Building the Kantorovich potential of four electrons on 6 sites of a square lattice

A finite lattice model has four electrons, at most two per site. The sites are A (1,0), B (0,1), C (1,1), D (0,2), E (1,2), F (2,2):

    A
  B C
  D E F

The Coulomb pair energy 120/r is rounded to w = 120, 85, 60, 54 at squared distances r² = 1, 2, 4, 5. A pair on one site has w = 180. The mean occupations are ρ = A 0.5, B 0.5, C 1.9, D 0.3, E 0.5, F 0.3. A plan is a mixture of configurations (lists of occupied sites) with these means, and V is the least mean repulsion of any plan. No quantum state with these occupations has less.

The pair energies are
    A   B   C   D   E   F
A 180  85 120  54  60  54
B     180 120 120  85  54
C         180  85 120  85
D             180 120  60
E                 180 120
F                     180

Given any potential u on the sites, call a configuration's repulsion minus its sum of u its net energy. If c is the lowest of the 90 net energies, averaging gives V ≥ c + Σ u_i ρ_i. Start from the Hartree potential Σ_j w_ij ρ_j, rounded: u = A 423, B 455, C 573, D 381, E 463, F 348. The lowest is ABCE, with c = 590 − 423 − 455 − 573 − 463 = −1324, so V ≥ −1324 + 1977.9 = 653.9.

If every lowest configuration has at most k electrons in a set S, but ρ(S) > k, raising u on S by δ gains δ(ρ(S) − k), until a fuller configuration ties. Each step scans many sets for an S with a large gain. It lists the configurations that are lowest, then one that ties with them soonest and its present net energy.
1. S = ACDF has ρ = 3 but gets 2 from ABCE. ACCD has 4 there, at 644 − 423 − 573 − 573 − 381 = −1306, so δ = 18/2 = 9. Now u = (432, 455, 582, 390, 463, 357), c = −1342, V ≥ 662.9.
2. S = BCF has ρ = 2.7 but gets 2 from ABCE, ACCD. BCCE has 3 there, at 745 − 455 − 582 − 582 − 463 = −1337, so δ = 5. Now u = (432, 460, 587, 390, 463, 362), c = −1352, V ≥ 666.4.
3. S = DEF has ρ = 1.1 but gets 1 from ABCE, ACCD, BCCE, BCCF. CCDF has 2 there, at 580 − 587 − 587 − 390 − 362 = −1346, so δ = 6. Now u = (432, 460, 587, 396, 469, 368), c = −1358, V ≥ 667.
4. S = ACEF has ρ = 3.2 but gets 3 from ABCE, ACCD, BCCE, BCCF, CCDF. ACCE has 4 there, at 720 − 432 − 587 − 587 − 469 = −1355, so δ = 3. Now u = (435, 460, 590, 396, 472, 371), c = −1367, V ≥ 667.6.

The lowest configurations can now be mixed into ρ, and such a plan attains the bound:
probability | configuration | repulsion | sum of u
0.2 | ACCD | 120 + 120 + 54 + 180 + 85 + 85 = 644 | 2011
0.2 | ACCE | 120 + 120 + 60 + 180 + 120 + 120 = 720 | 2087
0.2 | BCCE | 120 + 120 + 85 + 180 + 120 + 120 = 745 | 2112
0.2 | BCCF | 120 + 120 + 54 + 180 + 85 + 85 = 644 | 2011
0.1 | ABCE | 85 + 120 + 60 + 120 + 85 + 120 = 590 | 1957
0.1 | CCDF | 180 + 85 + 85 + 85 + 85 + 60 = 580 | 1947
Hence V = 0.2·644 + 0.2·720 + 0.2·745 + 0.2·644 + 0.1·590 + 0.1·580 = 667.6, which is 321.1 below the mean field, ½Σ_ij w_ij ρ_i ρ_j = 988.7. Relative to that 321.1, the gap was 4.3% initially, 1.5% after step 1, 0.37% after step 2 and 0.19% after step 3.

Other starting points would have given:
trial potential | u, rounded | lowest | V ≥ | gap
zero | 0, 0, 0, 0, 0, 0 | ABDF | 427 | 75%
the Fermi–Amaldi potential, 3/4 of Σ_j w_ij ρ_j | 317, 341, 430, 285, 347, 261 | ABCE | 638.3 | 9.1%
the potential of ρ less the one unit of charge nearest the site (its own first) | 273, 305, 393, 243, 313, 217 | ABCE | 636.2 | 9.8%